A one-dimensional mixture of two Bose gases and two Fermi gases with contact repulsion

Spinless particles fill an infinite line, with ħ = 1, total density 1 and pair potentials λc δ(x − x′). We bound the ground-state energy per particle, E, at λ = 0.05, 0.1, 0.5 and 10.

Species | Density | Mass | c with A | c with B | c with C | c with D
A (boson) | 0.3 | 1 | 4 | 1 | 1 | 1
B (boson) | 0.2 | 2 | 1 | 4 | 1 | 4
C (fermion) | 0.3 | 5 | 1 | 1 | – | 3
D (fermion) | 0.2 | 4 | 1 | 4 | 3 | –

Bounds on E and e(γ) are rounded outwards (lower ones down, upper ones up). Gaps come from the printed numbers.

A Lieb–Liniger gas of density n, inverse mass μ and coupling g has the energy density μn³e(γ)/2, with γ = g/(μn). Here e rises from γ at weak coupling to π²/3, and is enclosed from its integral equation, at the unrounded γ. The lowest state of any symmetry is bosonic, so this is a lower bound for any set of species that share μ and g. Split H into such pieces, where the μ's of those that hold a species add to at most its 1/mass, and the g's of those that hold a pair to at most its λc. The pieces' energies add to a lower bound. Like fermions never meet, so their coupling counts as ∞.

λ | Piece | n | μ | g | γ | e(γ) ≥ | Energy
0.05 | ABCD | 1 | 0.06 | 0.05 | 0.833 | 0.5547 | 0.01664
0.05 | BD | 0.4 | 0.15 | 0.15 | 2.50 | 1.211 | 0.00581
0.05 | CD | 0.5 | 0.04 | 0.1 | 5.00 | 1.768 | 0.00442
0.05 | A | 0.3 | 0.94 | 0.15 | 0.532 | 0.3853 | 0.00489
0.05 | C | 0.3 | 0.1 | ∞ | ∞ | 3.289 | 0.00444
So E ≥ 0.0362.
0.1 | ABCD | 1 | 0.091 | 0.1 | 1.10 | 0.6866 | 0.03124
0.1 | BD | 0.4 | 0.1 | 0.25 | 6.25 | 1.951 | 0.00624
0.1 | CD | 0.5 | 0.056 | 0.2 | 7.14 | 2.058 | 0.00720
0.1 | A | 0.3 | 0.909 | 0.3 | 1.10 | 0.6872 | 0.00843
0.1 | B | 0.2 | 0.309 | 0.05 | 0.809 | 0.5419 | 0.00067
0.1 | C | 0.3 | 0.053 | ∞ | ∞ | 3.289 | 0.00235
0.1 | D | 0.2 | 0.003 | ∞ | ∞ | 3.289 | 0.00004
So E ≥ 0.0561. Unused coupling: BD 0.05.
0.5 | ABCD | 1 | 0.2 | 0.5 | 2.50 | 1.211 | 0.1211
0.5 | BD | 0.4 | 0.05 | 0.71 | 35.5 | 2.949 | 0.0047
0.5 | A | 0.3 | 0.8 | 1.5 | 6.25 | 1.951 | 0.0211
0.5 | B | 0.2 | 0.25 | 0.79 | 15.8 | 2.601 | 0.0026
So E ≥ 0.149. Unused coupling: BD 0.79, CD 1.
10 | ABCD | 1 | 0.2 | 7.2 | 36.0 | 2.953 | 0.2953
10 | ABD | 0.7 | 0.05 | 0.84 | 24.0 | 2.806 | 0.0241
10 | AB | 0.5 | 0.25 | 1.96 | 15.7 | 2.597 | 0.0406
10 | A | 0.3 | 0.5 | 30 | 200 | 3.225 | 0.0218
So E ≥ 0.381. Unused coupling: AC 2.8, AD 1.96, BB 30, BC 2.8, BD 31.96, CD 22.8.

From above, a group of species shares one Lieb–Liniger wavefunction, with μ averaged over its particles and g over its pairs. Groups that overlap are independent, and add the mean field λc n n′ for each two of their species. Separate domains divide the line; n is then the density inside one, and its energy is weighted by its share.

λ | Group | Domain (share) | n | μ | g | γ | e(γ) ≤ | Energy
0.05 | A | 1 (1) | 0.3 | 1 | 0.2 | 0.667 | 0.4641 | 0.00627
0.05 | B | 1 (1) | 0.2 | 0.5 | 0.2 | 2.00 | 1.051 | 0.00210
0.05 | C | 1 (1) | 0.3 | 0.2 | ∞ | ∞ | 3.290 | 0.00888
0.05 | D | 1 (1) | 0.2 | 0.25 | ∞ | ∞ | 3.290 | 0.00329
Mean field adds 0.03050, so E ≤ 0.0511.
0.1 | A | 1 (1) | 0.3 | 1 | 0.4 | 1.33 | 0.7925 | 0.01070
0.1 | B | 1 (1) | 0.2 | 0.5 | 0.4 | 4.00 | 1.585 | 0.00317
0.1 | C | 1 (1) | 0.3 | 0.2 | ∞ | ∞ | 3.290 | 0.00888
0.1 | D | 1 (1) | 0.2 | 0.25 | ∞ | ∞ | 3.290 | 0.00329
Mean field adds 0.06100, so E ≤ 0.0871.
0.5 | A | 1 (0.73) | 30/73 | 1 | 2 | 4.87 | 1.747 | 0.0443
0.5 | B | 1 (0.73) | 20/73 | 0.5 | 2 | 14.6 | 2.557 | 0.0096
0.5 | C | 1 (0.73) | 30/73 | 0.2 | ∞ | ∞ | 3.290 | 0.0167
0.5 | D | 2 (0.27) | 20/27 | 0.25 | ∞ | ∞ | 3.290 | 0.0451
Mean field adds 0.1438, so E ≤ 0.260.
10 | AB | 1 (0.59) | 50/59 | 0.8 | 25.6 | 37.8 | 2.969 | 0.4265
10 | C | 2 (0.24) | 1.25 | 0.2 | ∞ | ∞ | 3.290 | 0.1542
10 | D | 3 (0.17) | 20/17 | 0.25 | ∞ | ∞ | 3.290 | 0.1138
So E ≤ 0.695.

Method | λ = 0.05 | λ = 0.1 | λ = 0.5 | λ = 10
E ≥, pieces of one species (0.1 s per λ) | 0.0205 | 0.0260 | 0.044 | 0.061
E ≥, pieces of up to two species (0.09 s) | 0.0316 | 0.0478 | 0.103 | 0.212
E ≥, pieces of up to three species (0.2 s) | 0.0351 | 0.0549 | 0.133 | 0.300
E ≥, pieces of up to four species (0.2 s) | 0.0362 | 0.0561 | 0.149 | 0.381
E ≤, all independent | 0.0511 | 0.0871 | 0.350 | 6.162
E ≤, one group | 0.8390 | 0.8390 | 0.839 | 0.839
E ≤, all apart | 0.1620 | 0.2157 | 0.417 | 0.695
E ≤, best grouping | 0.0511 | 0.0871 | 0.260 | 0.695
best gap/upper bound | 29% | 36% | 43% | 45%